Temple and Schur bounds for V₅ as a bow tie

Site 1 is V³⁺ (s = 1); sites 2, 3, 4, 5 are V⁴⁺ (s = 1/2). H = Σ J Sᵢ·Sⱼ over 6 bonds (model values, cm⁻¹):
J = 120 on 2–3, 4–5
J = 22 on 1–2
J = 20 on 1–3, 1–4, 1–5
Bound E(S), the lowest energy of total spin S, and find the ground state's spin.

Bounds are rounded outwards (lower ones down, upper ones up), and the terms of Schur's sum are rounded up. Errors and differences come from the printed numbers.

With S(…) summing spins, H is H₀ = 120 S₂·S₃ + 120 S₄·S₅ + 20 S₁·S(2,3,4,5) plus V = 2 S₁·S₂. If S(2,3), S(4,5) and S(2,3,4,5) have spins a, b and c, H₀ has Kambe's levels ε = 60 a(a+1) + 60 b(b+1) − 10 c(c+1) + 10 S(S+1) − 200. Also 2 S₁·S₂ ≥ −2×(1/2)×(1 + 1) = −2.

By Weyl, a sector's nth level is at least its nth ε − 2; ρ is this bound for n = 2. Its first Kambe state has ⟨H⟩ = η ≥ E, where each bond of V adds J × projection factors × the dot product of the groups it joins. V's squared elements w to other states follow from 6j symbols, and only nonzero ones are listed. Temple gives E ≥ η − Σw/(ρ − η) if η < ρ. The Schur complement gives E ≥ L if L < ρ and Σ w/(ε − 2 − L) ≤ η − L.

S = 1, 6 multiplets: (a, b, c) = (0, 0, 0) at ε = −180, (0, 1, 1) at −80, (1, 0, 1) at −80, (1, 1, 2) at 0, …
  η = −180 + 0 = −180, and ρ = −82.
  To (1, 0, 1) at −80: w = 2²×1/2 = 2
  Temple: E ≥ −180 − 2/98 ≥ −180.02041.
  Schur: L = −180.02041 works, as 2/98.02041 ≤ 0.020404 ≤ 0.02041.

S = 0, 3 multiplets: (a, b, c) = (0, 1, 1) at ε = −100, (1, 0, 1) at −100, (1, 1, 1) at 20.
  η = −100 + 0 = −100. The lowest ε is degenerate, so Weyl's E ≥ −102 stands.

Diagonalization certifies −180.0201979 ≤ E(1) ≤ −180.0201978. Errors from that upper end, relative to η − E ≈ −180 + 180.0201978 = 0.0201978, with Schur and Ritz keeping the lowest Kambe states exactly:
  Weyl: ≥ −182 (9802%)
  Temple: ≥ −180.02041 (1.1%)
  1 state: ≥ −180.02041 (1.1%), ≤ −180 (100%)
  3 states: ≥ −180.0201979 (<0.01%), ≤ −180.0201978 (<0.01%)

For other spins Weyl gives E(2) ≥ −42 from (0, 1, 1), E(3) ≥ 98 from (1, 1, 2). So S = 1 is lowest, by between −102 + 180.0201978 = 78.0201978 and −100 + 180.0201979 = 80.0201979 cm⁻¹.